Magnetization steps of spins 3/2 on a 2×4 grid

All 8 sites have spin s = 3/2. H = Σ J Sᵢ·Sⱼ over 10 bonds:
J = 1 on 1–2, 1–5, 2–3, 2–6, 3–4, 3–7, 4–8, 5–6, 6–7, 7–8
Bound the lowest energy E(S) of each total spin. With M the total Sᶻ, which M are provably the ground state's in H − hM?

Bounds on E(S) are rounded outwards (lower ones down, upper ones up), and the largest ε is rounded up. Gaps, steps and percentages come from the printed numbers.

The polarized state has E(12) = 10×2.25 = 22.5. A magnon Σ uᵢS⁻ᵢ lowers this by ε if εuᵢ = Σⱼ J sⱼ(uᵢ − uⱼ). Here Σⱼ J sⱼ is 3 on {1,4,5,8} and 4.5 on {2,3,6,7}, which leads to ε(ε − 3)²(ε − 6)(ε² − 6ε + 9/2)(ε² − 12ε + 63/2) = 0. The largest ε is the top root of ε² − 12ε + 63/2, just under 8.1214. With each spin split into 2s spins 1/2, magnons are bosons whose hard cores and SᶻSᶻ repulsion (J > 0) only raise the energy, so E(12 − k) ≥ 22.5 − 8.1214k, and ε is the saturation field.

For S = 10, split H − 7M into solvable pieces, whose minima add up to a lower bound. S(A) sums the spins on the sites A, and a ⊗ b → c gives the sizes of two spins and of their sum. M′ is a piece's own M:
  S₁·S₂ − 3M′ is least at 3/2 ⊗ 3/2 → 2: −0.75 − 3×2 = −6.75; likewise S₃·S₄, S₅·S₆ and S₇·S₈
  S₁·S₅ − 3M′ is least at 3/2 ⊗ 3/2 → 2: −0.75 − 3×2 = −6.75; likewise S₄·S₈
  S(2,7)·S(3,6) − 4M′ is least at 3 ⊗ 3 → 3: −6 − 4×3 = −18
The pieces' fields total 2×3 = 6 on 1, 4, 5, 8; 4 + 3 = 7 on 2, 3, 6, 7. The field missing on single spins costs at most 4×1×(3/2) = 6. The sum is −4×6.75 − 2×6.75 − 18 − 6 = −64.5, so at M = S, E(S) ≥ −64.5 + 7S.

A moment bound minimizes ⟨H⟩ requiring only ⟨O†O⟩ ≥ 0 for spin polynomials O of a given degree (at degree 3, scalars and vectors on connected sites), and that S² acts as S(S+1) in the moments used. From degree 2 it also uses two facts about a sector's lowest state: ⟨[H, Sᵢ·Sⱼ×Sₖ]⟩ = 0, and ⟨[O, [H, O]]⟩ ≥ 0 for O = Σ c Sᵢ·Sⱼ. At S = 10 the sizes are 10 (<0.1 s), 128 (0.1 s) and 484 (0.3 s) moments. Certified bounds on E(S), with the pieces retuned for each S:
S | multiplets | magnons ≥ | pieces ≥ | degree 1 ≥ | degree 2 ≥ | degree 3 ≥ | trial ≤
11 | 7 | 14.378 | 13.500 | 2.295 | 14.295 | 14.378 | 14.379
10 | 28 | 6.257 | 5.500 | −4.553 | 6.952 | 7.094 | 7.103
9 | 84 | −1.865 | −1.500 | −10.694 | 0.424 | 0.608 | 0.628
8 | 202 | −9.986 | −7.500 | −16.156 | −5.338 | −5.129 | −5.099
7 | 406 | −18.107 | −12.500 | −20.965 | −10.382 | −10.162 | −10.123
6 | 700 | −26.229 | −17.500 | −25.140 | −14.746 | −14.527 | −14.484
5 | 1044 | −34.350 | −21.500 | −28.695 | −18.458 | −18.253 | −18.208
4 | 1351 | −42.472 | −24.750 | −31.643 | −21.538 | −21.357 | −21.313
3 | 1505 | −50.593 | −26.750 | −33.992 | −23.996 | −23.848 | −23.808
2 | 1400 | −58.714 | −28.500 | −35.748 | −25.835 | −25.727 | −25.695
1 | 1000 | −66.836 | −28.500 | −36.917 | −27.054 | −26.988 | −26.969
0 | 364 | −74.957 | −28.500 | −37.501 | −27.654 | −27.615 | −27.613

Relative to the spectrum's width, about 22.5 + 27.613 = 50.113, the worst gaps to the trial energies are 94% for magnons (at S = 0), 6.9% for pieces (at S = 4), 24% for degree 1 (at S = 11), 0.52% for degree 2 (at S = 6) and 0.090% for degree 3 (at S = 5).

M = S is lowest wherever its trial energy − hS is below the lower bound − hS′ of every other spin S′. That proves these steps below saturation:
  M = 0 between h = 0 and −26.988 + 27.613 = 0.625
  M = 1 between h = −26.969 + 27.615 = 0.646 and −25.727 + 26.969 = 1.242
  M = 2 between h = −25.695 + 26.988 = 1.293 and −23.848 + 25.695 = 1.847
  M = 3 between h = −23.808 + 25.727 = 1.919 and −21.357 + 23.808 = 2.451
  M = 4 between h = −21.313 + 23.848 = 2.535 and −18.253 + 21.313 = 3.06
  M = 5 between h = −18.208 + 21.357 = 3.149 and −14.527 + 18.208 = 3.681
  M = 6 between h = −14.484 + 18.253 = 3.769 and −10.162 + 14.484 = 4.322
  M = 7 between h = −10.123 + 14.527 = 4.404 and −5.129 + 10.123 = 4.994
  M = 8 between h = −5.099 + 10.162 = 5.063 and 0.608 + 5.099 = 5.707
  M = 9 between h = 0.628 + 5.129 = 5.757 and 7.094 − 0.628 = 6.466
  M = 10 between h = 7.103 − 0.608 = 6.495 and 14.378 − 7.103 = 7.275
  M = 11 between h = 14.379 − 7.094 = 7.285 and 22.5 − 14.379 = 8.121
The widest of these, at 11/12 of the full M, spans 10% of the saturation field. The graph is bipartite, so Lieb–Mattis gives S = 0 at h = 0 without any numerics.